The scattering length of the potential r/(e^r − 1) in the s wave, bounded by its Born series

In the continuum in three dimensions, H = −∇² + g v(r) (ħ = 1, mass ½), with v(r) = r/(e^r − 1). At zero energy and ℓ = 0 the radial function R approaches 1 − a/r. How tightly do N Born terms confine a at g = −0.54 and g = 2, and what changes with ℓ = 1?

Bounds are rounded outwards (lower ones down, upper ones up), as is the limit on the eigenvalues x, but coefficients in formulas go to the nearest. Percentages, except shares of μ, come from the printed numbers.

In the Born series a = m₀g − m₁g² + m₂g³ − …, each order inserts v and the zero-energy Green function 1/max(r, s) once more. Piecewise Taylor polynomials enclose these nested integrals in 0.9 s:

m₀ = ∫ r² v dr = π⁴/15 ≈ 6.493939
m₁ ≈ 10.15247, m₂ ≈ 17.07041, m₃ ≈ 28.98283, m₄ ≈ 49.28576, m₅ ≈ 83.83387, m₆ ≈ 142.6061

These are moments of a positive measure μ on the eigenvalues x of the Birman–Schwinger kernel K = √v (−∇²)⁻¹ √v, and a = ∫ g dμ/(1 + gx). Here Tr K ≈ 2.4041 and Tr K² ≈ 3.0076, which exceeds each x², so 0 < x < 1/0.57. For g > −0.57, Jensen's inequality for dμ shows that 6.49394g/(1 + 1.56338g) is below a for repulsion and above it for attraction. For x dμ it gives a ≤ 6.49394g − 10.1525g²/(1 + 1.68140g). For (1 − 0.57x)dμ, whose mean is (m₁ − 0.57m₂)/(m₀ − 0.57m₁) ≈ 0.597340, it gives a ≥ 1.07204g/(1 + 0.597340g) + 5.42189g/(1 + 100g/57). With m₀m₂ − m₁² ≈ 7.7815, m₀m₃ − m₁m₂ ≈ 14.906 and m₁m₃ − m₂² ≈ 2.8485, the two-point Gauss rule sharpens the first formula to (6.49394g + 2.28701g²)/(1 + 1.91555g + 0.366062g²). Decimals are shown rounded, while these formulas, the Born sums and the bounds use unrounded ones. The tables use such rules for N moments, fixing nodes at the ends of the range as needed (Radau, Lobatto), and gaps are relative to a as found by direct integration.

At g = −0.54 the sector has no bound state, since 0.54 < 0.57:
N | Born sum | lower | upper | gap
1 | −3.507 | −66.7 | −3.5 | 160%
2 | −6.467 | −59.8 | −22.5 | 95%
3 | −9.155 | −56.5 | −35.6 | 53%
4 | −11.62 | −52.3 | −39.25 | 33%
5 | −13.88 | −41.7 | −39.4042 | 5.8%
6 | −15.96 | −39.55 | −39.41205 | 0.35%
7 | −17.87 | −39.4150 | −39.4122061 | 0.0071%
Direct integration (uncertified) gives −39.4122101, so the four-term sum misses by 71% and the Gauss rule by 0.41%.

At g = 2 the series diverges, its radius being below m₀/m₁ ≈ 0.6396:
N | Born sum | lower | upper | gap
1 | 12.99 | 2.88 | 12.99 | 287%
2 | −27.62 | 3.14 | 3.99 | 24%
3 | 108.9 | 3.38 | 3.68 | 8.5%
4 | −354.8 | 3.516 | 3.617 | 2.9%
5 | 1222 | 3.5192 | 3.5286 | 0.27%
6 | −4143 | 3.526799 | 3.5281 | 0.037%
7 | 14110 | 3.526821 | 3.5268943 | 0.0021%
Direct integration (uncertified) gives 3.5268871, so the upper bound has 89% of the slack at N = 4.

With ℓ = 1, R approaches r − a/r²:
m₀ = ∫ r⁴ v dr/3 = 8π⁶/189 ≈ 40.69372
m₁ ≈ 8.325890, m₂ ≈ 2.557800, m₃ ≈ 0.8684944
Now Tr K ≈ 0.80137 and Tr K² ≈ 0.15714, so 0 < x < 1/2.5. For g > −2.5, 26.2565g/(1 + 0.0971573g) + 14.4372g/(1 + 2g/5) ≤ a ≤ 40.6937g − 8.32589g²/(1 + 0.307210g). At g = −0.54 that is −24.908 ≤ a ≤ −24.885, around the integrated −24.89635, a gap of 0.092% instead of 53%. The Gauss rule (40.6937g + 8.11538g²)/(1 + 0.404025g + 0.0198081g²) gives a ≤ −24.89601. Numerically, the largest x is 1/2.801 instead of 1/0.5879, and its share of μ 46% instead of 91%.